The 6hδ level of NH⁷⁺ at R = 1.2 bohr

An electron in ℝ³ has H = −½Δ − 7/r_A − 1/r_B in atomic units, with A and B fixed 1.2 apart. In ξ = (r_A+r_B)/1.2 and η = (r_B−r_A)/1.2, 6hδ has axial angular momentum m = 2, no node in ξ and 3 nodes in η. We enclose the 6hδ eigenvalue E.

Bounds are rounded outwards (lower ones down, upper ones up). Gaps and percentages come from the printed numbers, unless stated otherwise.

At R = 0 the level is the 6h state of charge 8, at −8/9. 3dδ, 4fδ, 5gδ and 6hδ never cross, so at large R they end at −49/18 (n = 3 on A), −49/32 (n = 4 on A), −49/50 (n = 5 on A) and −49/72 (n = 6 on A), 6hδ with parabolic numbers n₁ = 0, n₂ = 3. The united-atom series −8/9 − (112/57915)R² estimates −0.891674, without proof.

With E = −(25/18)p², 2r_Ar_B(H−E) splits into
X = −∂(ξ²−1)∂ + 4/(ξ²−1) + p²(ξ²−1) − 9.6ξ on ξ > 1 and Y = −∂(1−η²)∂ + 4/(1−η²) + p²(1−η²) − 7.2η on |η| < 1.
Let α be X's lowest eigenvalue, and β Y's fourth. Both grow with p, and they cancel at the p of 6hδ. So any p and λ with α ≥ λ ≥ −β prove E ≥ −(25/18)p², and the reverse inequalities prove the reverse.

For a lower bound take p = 0.81 and λ = −30.3, and put ν = 9.6/2p = 160/27 and x = 1.62(ξ−1). Expand in Laguerre functions, f = x e^(−x/2) Σ cₖLₖ⁽²⁾(x), whose squared norms go as the binomials C(k+2,2). X is the diagonal 3.24(k+3/2) − ν(ν−1) − 9.6, plus D†D with D = x d/dx + x/2 − 133/27, minus 3.24/(x+3.24). D†D is a sum of squares that link neighbouring k. The last term is −1 plus more squares, since f²x/(x+3.24) is the minimum of (f−d)² + xd²/3.24 over a second series d with coefficients dₖ. Dropping the squares that reach k ≥ 3 can only lower X + 30.3. It leaves a diagonal tail ≥ 5.08 and this form, exact in the proof and rounded here:
−4.631c₀² − 4.172c₁² + 11.10c₂² + (3.926c₀ + 3c₁)² + 3(2.926c₁ + 4c₂)² + (c₀ − d₀)² + 3(c₁ − d₁)² + 6(c₂ − d₂)² + 0.9259(d₀ − d₁)² + 3.704(d₁ − d₂)².
Gaussian elimination, here and below on the exact form, gives the pivots 1.93 (d₀), 11.3 (c₀), 7.16 (d₁), 20.3 (c₁), 7.71 (d₂), 2.60 (c₂). Each negative one counts an eigenvalue under λ, and with no negative pivot, α ≥ −30.3.

On series Σ (2l+1)uₗPₗ⁽²⁾(η) of associated Legendre functions, Y − 30.3 has the form Σ C(l+2,4)[(2l+1)(l²+l−37.5)uₗ² + 7.2(l+3)(uₗ−uₗ₊₁)² + 0.6561(l+3)(l+4)(uₗ−uₗ₊₂)²/(2l+3)]. Dropping the squares that reach l ≥ 9 leaves a tail ≥ 52.5 and this symmetric 7×7 band matrix:
l | diagonal | to l+1 | to l+2 | pivot
2 | −118.7 | −36 | −2.812 | −119
3 | −625.2 | −216 | −15.31 | −614
4 | −1338 | −756 | −50.10 | −1262
5 | 26.99 | −2016 | −127.2 | 474
6 | 10973 | −4536 | −275.6 | 2648
7 | 48700 | −9072 | – | 38963
8 | 132513 | – | – | 130119
With 3 negative pivots, β ≥ 30.3 and E ≥ −(25/18)(0.81)² ≥ −0.912.

For an upper bound keep every square, but set the coefficients with k ≥ 3 or l ≥ 9 to zero, which can only raise α and β. At p = 0.785, λ = −30.7 and ν = 960/157, X + 30.7 gives
−6.464c₀² − 9.973c₁² − 1.106c₂² + (4.115c₀ + 3c₁)² + 3(3.115c₁ + 4c₂)² + 6(2.115c₂)² + (c₀ − d₀)² + 3(c₁ − d₁)² + 6(c₂ − d₂)² + 0.9554(d₀ − d₁)² + 3.822(d₁ − d₂)² + 9.554d₂²,
which is about −2.5 at (d₀, c₀, d₁, c₁, d₂, c₂) = (1, 2, −1, −2, 0, 1), so α < −30.7. Y − 30.7 gives Σ C(l+2,4)[(2l+1)(l²+l−37.9)uₗ² + 7.2(l+3)(uₗ−uₗ₊₁)² + 0.616225(l+3)(l+4)(uₗ−uₗ₊₂)²/(2l+3)]:
l | diagonal | to l+1 | to l+2 | pivot
2 | −120.9 | −36 | −2.641 | −121
3 | −640.1 | −216 | −14.38 | −629
4 | −1395 | −756 | −47.06 | −1321
5 | −135.7 | −2016 | −119.5 | 292
6 | 10589 | −4536 | −258.8 | −2977
7 | 48439 | −9072 | – | 58006
8 | 148599 | – | – | 147344
With 4 negative pivots, β < 30.7 and E < −0.855.

Keeping N Laguerre and L Legendre terms, and tuning p, gives these bounds on E. The spreads are the distances between the two bounds on α, and on β, at the true p.
N | L | α spread | β spread | lower | upper | gap/(−E) | time
0 | 0 | – | – | −1.40 | none | – | 10 ms
2 | 5 | 6 | 0.8 | −0.972 | −0.737 | 26% | 8 ms
3 | 7 | 1 | 0.0006 | −0.903 | −0.869 | 3.8% | 9 ms
4 | 7 | 0.04 | 0.0006 | −0.8920 | −0.8908 | 0.13% | 10 ms
5 | 7 | 8×10⁻⁸ | 0.0006 | −0.891622 | −0.891604 | 0.0020% | 8 ms
5 | 9 | 8×10⁻⁸ | 4×10⁻⁸ | −0.8916050322 | −0.8916050289 | 3.7×10⁻⁷% | 8 ms
The first row, with no squares, solves 6p + 4.8/p − 23.04/p² = −12.2. With long cuts but one whole group of squares omitted, the bound is −1.16 without 7.2(1−η) (30% too low), −1.03 without D†D (16% too low), −0.912 without the differences of the dₖ (2.3% too low) and −0.902 without p²(1−η²) (1.2% too low). The estimate −0.891674 was 0.0077% too low.

Uncertified, the eigenfunctions of X and Y for 6hδ have ⟨ξ⟩ = 6.875, ⟨ξ²⟩ = 51.49, ⟨η⟩ = −0.036 and ⟨η²⟩ = 0.433. So ⟨1/r_A⟩ = (5/3)(6.875 − 0.036)/(51.49 − 0.433) = 0.223, ⟨1/r_B⟩ = (5/3)(6.875 + 0.036)/(51.49 − 0.433) = 0.226. Their unrounded values give ⟨−½Δ⟩ = 0.897 and, by the virial theorem, dE/dR = −0.0044.

Stretching NH⁷⁺ in 6hδ, cuts that reach a gap of 0.01% before rounding give:
R | p | N | L | E
0.6 | 0.40 | 5 | 6 | [−0.88963, −0.88958]
1.2 | 0.80 | 5 | 7 | [−0.89163, −0.89160]
2 | 1.3 | 5 | 8 | [−0.89603, −0.89601]
3 | 2.0 | 5 | 9 | [−0.90258, −0.90256]
5 | 3.4 | 4 | 11 | [−0.90310, −0.90307]
10 | 6.4 | 4 | 14 | [−0.81898, −0.81895]
At R = 5 the level is below both its limits, so neither −8/9 nor −49/72 bounds it from below.